A lower bound worked in full for H₃PCH₂⁺ with C–P at 3 Å, (3e, 3o)

The model geometry is Cs, with these bond lengths in Å: C–P 1.76; C–H1, C–H2 1.09; P–H3, P–H5 1.40; P–H4 1.41. Angles: H4–P–C 113°, H3–P–C 112°, H1–C–P 120°. Dihedrals: H4–P–C–H1 −89°, H3–P–C–H1 31°, H5–P–C–H1 151°. From there C–P is set to 3 Å, the pieces moving rigidly. H is the Coulomb Hamiltonian of 3 electrons in the 3 natural orbitals of a ²A′ CASSCF/cc-pVDZ solution, with 11 inner orbitals (8 a′, 3 a″) kept full.

Orbitals (Cs labels; main atomic weights):
1 (a′): σ(C–P); P 3p 50%, C 2p 30%
2 (a′): C 2p
3 (a′): σ*(C–P); C 2p 47%, P 3p 29%

With E_pq = Σ_σ a†_pσ a_qσ, and leaving out the constant energy of the nuclei and inner orbitals, H = Σ h_pq E_pq + ½ Σ (pq|rs)(E_pq E_rs − δ_qr E_ps). The integrals below, rounded to whole millihartrees (mEh), define this finite model, whose lower bounds say nothing about the continuum. Those not related to them by permutation symmetry are zero.
h₁₁ = −1311, h₂₂ = −1218, h₃₃ = −1219, h₁₂ = 7, h₁₃ = −99, h₂₃ = 4
(11|11) = 392, (22|22) = 564, (33|33) = 420, (11|22) = 319, (11|33) = 390, (22|33) = 386
(12|12) = 18, (13|13) = 148, (23|23) = 26
(11|12) = −1, (11|13) = −3, (11|23) = −2, (12|13) = −2, (12|22) = −5, (12|23) = 21, (12|33) = −1, (13|22) = 148, (13|23) = 2, (13|33) = 48

Enclose its lowest doublet energy E by a trial state and a certificate short enough to check.

Energy bounds are rounded outwards (lower ones down, upper ones up), and floors on eigenvalues and the certificate's constant are rounded down. Gaps come from the printed energies.

The determinant Φ with occupations |210⟩ has E₀ = 2h₁₁ + h₂₂ + (11|11) + 2(11|22) − (12|12) = −2828. These orthogonal functions have its spin:
E₃₁²Φ/2, with coupling to Φ (13|13) = 148, lies −2h₁₁ + 2h₃₃ − (11|11) + (33|33) − 2(11|22) + 2(22|33) + (12|12) − (23|23) = 338 above it
E₃₂E₂₁Φ, with squared norm 2 and coupling to Φ h₁₃ + (11|13) + (12|23) + (13|22) = 67
On Φ and these, H − E₀ has the lower triangle [0; 148, 338; 67, 55, 236]. The coefficients 1, −0.35, −0.13 give E ≤ −2828 − 70.6216/1.1563 ≤ −2889.07. Full CI, which is numerically exact, gives E ≤ −2893.332, so the correlation energy E₀ − E is 65.332 mEh.

On 3 electrons, H is a sum over pairs of K = (h + h′)/2 + v, where h and h′ act on the pair's two electrons and v is their repulsion. A doublet has on average 1.5 singlet and 1.5 triplet pairs. Each costs at least K's lowest eigenvalue for its spin (the D condition). The normalized pair 11 has 2×(−1311)/2 + 392 = −919.0, and 12 has (−1311 − 1218)/2 + 319 ± 18. Here are K's blocks, as rounded lower triangles, each with a floor on its eigenvalues that was proved by exact elimination.
Singlet 11, 12, 13, 22, 23, 33: [−919.0; 3.5, −927.5; −74.2, −2.0, −727.0; 18.0, −2.1, 29.7, −654.0; −2.8, 119.5, 4.5, 2.8, −806.5; 148.0, 2.8, −2.1, 26.0, 2.8, −799.0] ≥ −1031.3
Triplet 12, 13, 23: [−963.5; 2.0, −1023.0; −77.5, 0.5, −858.5] ≥ −1023.3
So E ≥ −1.5×1031.3 − 1.5×1023.3 = −3081.9, a gap of 289% of the correlation energy.

Holes give the Q condition. The full shell has the Fock elements F₁₁ = −1311 + 392 + 2×319 − 18 + 2×390 − 148 = 333, F₂₂ = −1218 + 564 + 2×319 − 18 + 2×386 − 26 = 712, F₃₃ = −1219 + 420 + 2×390 − 148 + 2×386 − 26 = 579, F₁₂ = −3, F₁₃ = 221 and F₂₃ = 2, and the energy tr(h + F) = −2124. Its 3 holes have −F for h and the same repulsion, and form 1.5 singlet and 1.5 triplet pairs.
Singlet 11, 12, 13, 22, 23, 33: [59.0; 0.7, −185.5; −160.5, −5.0, 82.0; 18.0, −4.9, 29.7, −148.0; −2.8, 58.5, 2.5, −1.4, −233.5; 148.0, 2.8, −88.4, 26.0, −1.4, −159.0] ≥ −272.9
Triplet 12, 13, 23: [−221.5; −1.0, −214.0; −16.5, −1.5, −285.5] ≥ −289.6
So E ≥ −2124 − 1.5×272.9 − 1.5×289.6 ≥ −2967.8, a gap of 114%.

Subtracting squares first does better. Let γ_pq = ⟨E_pq⟩ and Γ_pq,rs = Σ_στ ⟨a†_pσ a†_qτ a_sτ a_rσ⟩ = Γ_qp,sr = Γ_rs,pq in a real state, so that ⟨H⟩ = Σ h_pq γ_pq + ½ Σ (pr|qs) Γ_pq,rs. ‖B‖² is ⟨B†B⟩ summed over any spin components, P†_pq = a†_p↑a†_q↓ + a†_q↑a†_p↓ (one term if p = q), and σ_pq = a†_p σ a_q with Pauli's matrices.
s₁ = ‖P†₁₁ − 0.8P†₁₃ + 0.4P†₃₃ + 0.02P†₁₂‖² = 2.4408 − 1.6404γ₁₁ − 0.0004γ₂₂ − 0.8γ₃₃ − 0.04γ₁₂ + 2.24γ₁₃ + 0.032γ₂₃ + 0.5Γ₁₁,₁₁ + 0.0004Γ₁₂,₁₂ + 0.0004Γ₁₂,₂₁ + 0.64Γ₁₃,₁₃ + 0.64Γ₁₃,₃₁ + 0.08Γ₃₃,₃₃ + 0.04Γ₁₁,₁₂ − 1.6Γ₁₁,₁₃ + 0.4Γ₁₁,₃₃ − 0.032Γ₁₂,₁₃ − 0.032Γ₁₂,₃₁ + 0.016Γ₁₂,₃₃ − 0.64Γ₁₃,₃₃
s₂ = ‖σ₁₃ − 0.38σ₃₁ − 0.17σ₂₂‖² = 0.4332γ₁₁ + 0.0867γ₂₂ + 3γ₃₃ − 2.2888Γ₁₃,₁₃ − 1.1444Γ₁₃,₃₁ − 0.0867Γ₂₂,₂₂ + 2.28Γ₁₁,₃₃ + 0.4216Γ₁₂,₂₃ + 0.2108Γ₁₂,₃₂
s₃ = ‖P†₁₃ + 0.68P†₁₁ + 0.29P†₃₃ − 0.02P†₁₂‖² = 2.5473 − 1.4628γ₁₁ − 0.0004γ₂₂ − 1.0841γ₃₃ + 0.0272γ₁₂ − 1.94γ₁₃ + 0.04γ₂₃ + 0.2312Γ₁₁,₁₁ + 0.0004Γ₁₂,₁₂ + 0.0004Γ₁₂,₂₁ + Γ₁₃,₁₃ + Γ₁₃,₃₁ + 0.04205Γ₃₃,₃₃ − 0.0272Γ₁₁,₁₂ + 1.36Γ₁₁,₁₃ + 0.1972Γ₁₁,₃₃ − 0.04Γ₁₂,₁₃ − 0.04Γ₁₂,₃₁ − 0.0116Γ₁₂,₃₃ + 0.58Γ₁₃,₃₃
s₄ = ‖P†₁₂ + 0.47P†₂₃ − 0.28P†₂₂‖² = 2.5202 − γ₁₁ − 1.2993γ₂₂ − 0.2209γ₃₃ + 0.56γ₁₂ − 0.94γ₁₃ + 0.2632γ₂₃ + Γ₁₂,₁₂ + Γ₁₂,₂₁ + 0.0392Γ₂₂,₂₂ + 0.2209Γ₂₃,₂₃ + 0.2209Γ₂₃,₃₂ − 0.56Γ₁₂,₂₂ + 0.94Γ₁₂,₂₃ + 0.94Γ₁₂,₃₂ − 0.2632Γ₂₂,₂₃

In ⟨H⟩ − 165.2s₁ − 21.2s₂ − 21s₃ − 11.2s₄, these coefficients change:
constant: −2.4408×165.2 − 2.5473×21 − 2.5202×11.2 ≥ −484.94
γ₁₁: −1311 + 1.6404×165.2 − 0.4332×21.2 + 1.4628×21 + 11.2 ≈ −1007.27
γ₂₂: −1218 + 0.0004×165.2 − 0.0867×21.2 + 0.0004×21 + 1.2993×11.2 ≈ −1205.21
γ₃₃: −1219 + 0.8×165.2 − 3×21.2 + 1.0841×21 + 0.2209×11.2 ≈ −1125.2
γ₁₂: 14 + 0.04×165.2 − 0.0272×21 − 0.56×11.2 ≈ 13.76
γ₁₃: −198 − 2.24×165.2 + 1.94×21 + 0.94×11.2 = −516.78
γ₂₃: 8 − 0.032×165.2 − 0.04×21 − 0.2632×11.2 ≈ −1.07
Γ₁₁,₁₁: 196 − 0.5×165.2 − 0.2312×21 ≈ 108.54
Γ₁₂,₁₂: 319 − 0.0004×165.2 − 0.0004×21 − 11.2 ≈ 307.73
Γ₁₂,₂₁: 18 − 0.0004×165.2 − 0.0004×21 − 11.2 ≈ 6.73
Γ₁₃,₁₃: 390 − 0.64×165.2 + 2.2888×21.2 − 21 ≈ 311.79
Γ₁₃,₃₁: 148 − 0.64×165.2 + 1.1444×21.2 − 21 ≈ 45.53
Γ₂₂,₂₂: 282 + 0.0867×21.2 − 0.0392×11.2 ≈ 283.4
Γ₂₃,₂₃: 386 − 0.2209×11.2 ≈ 383.53
Γ₂₃,₃₂: 26 − 0.2209×11.2 ≈ 23.53
Γ₃₃,₃₃: 210 − 0.08×165.2 − 0.04205×21 ≈ 195.9
Γ₁₁,₁₂: −2 − 0.04×165.2 + 0.0272×21 ≈ −8.04
Γ₁₁,₁₃: −6 + 1.6×165.2 − 1.36×21 = 229.76
Γ₁₁,₃₃: 148 − 0.4×165.2 − 2.28×21.2 − 0.1972×21 ≈ 29.44
Γ₁₂,₁₃: −4 + 0.032×165.2 + 0.04×21 ≈ 2.13
Γ₁₂,₂₂: −10 + 0.56×11.2 ≈ −3.73
Γ₁₂,₂₃: 42 − 0.4216×21.2 − 0.94×11.2 ≈ 22.53
Γ₁₂,₃₁: −4 + 0.032×165.2 + 0.04×21 ≈ 2.13
Γ₁₂,₃₂: 296 − 0.2108×21.2 − 0.94×11.2 ≈ 281
Γ₁₂,₃₃: 4 − 0.016×165.2 + 0.0116×21 ≈ 1.6
Γ₁₃,₃₃: 96 + 0.64×165.2 − 0.58×21 ≈ 189.55
Γ₂₂,₂₃: 0.2632×11.2 ≈ 2.95
Sharing each, unrounded, among its equal moments gives new integrals, and a new K.
Singlet 11, 12, 13, 22, 23, 33: [−790.18; −0.82, −791.79; −20.24, 1.86, −708.91; 18.00, 2.23, 29.70, −638.41; −2.83, 22.57, 4.44, 1.70, −758.15; 29.44, 1.13, −48.68, 26.00, −0.38, −733.40] ≥ −803.17
Triplet 12, 13, 23: [−805.24; −0.27, −799.97; −0.04, 0.44, −805.21] ≥ −805.27
So E ≥ −484.94 − 1.5×803.17 − 1.5×805.27 = −2897.60, a gap of 6.5%, and with the short trial state −2897.60 ≤ E ≤ −2889.07.

What each square buys, with the weights optimized afresh each time:
square | E ≥ with those up to it | E ≥ with all but it
s₁ | −2933.2 | −3066.5
s₂ | −2915.3 | −2907.1
s₃ | −2905.6 | −2913.1
s₄ | −2897.6 | −2905.6

A semidefinite program over all squares of aa, a†a† and a†a (DQG) certifies −2896.80 (a gap of 5.3%, in 0.03 s). Adding T1 and T2′, the sums of two squares of cubic operators whose three-electron terms cancel, gives −2893.333 (exact but for rounding).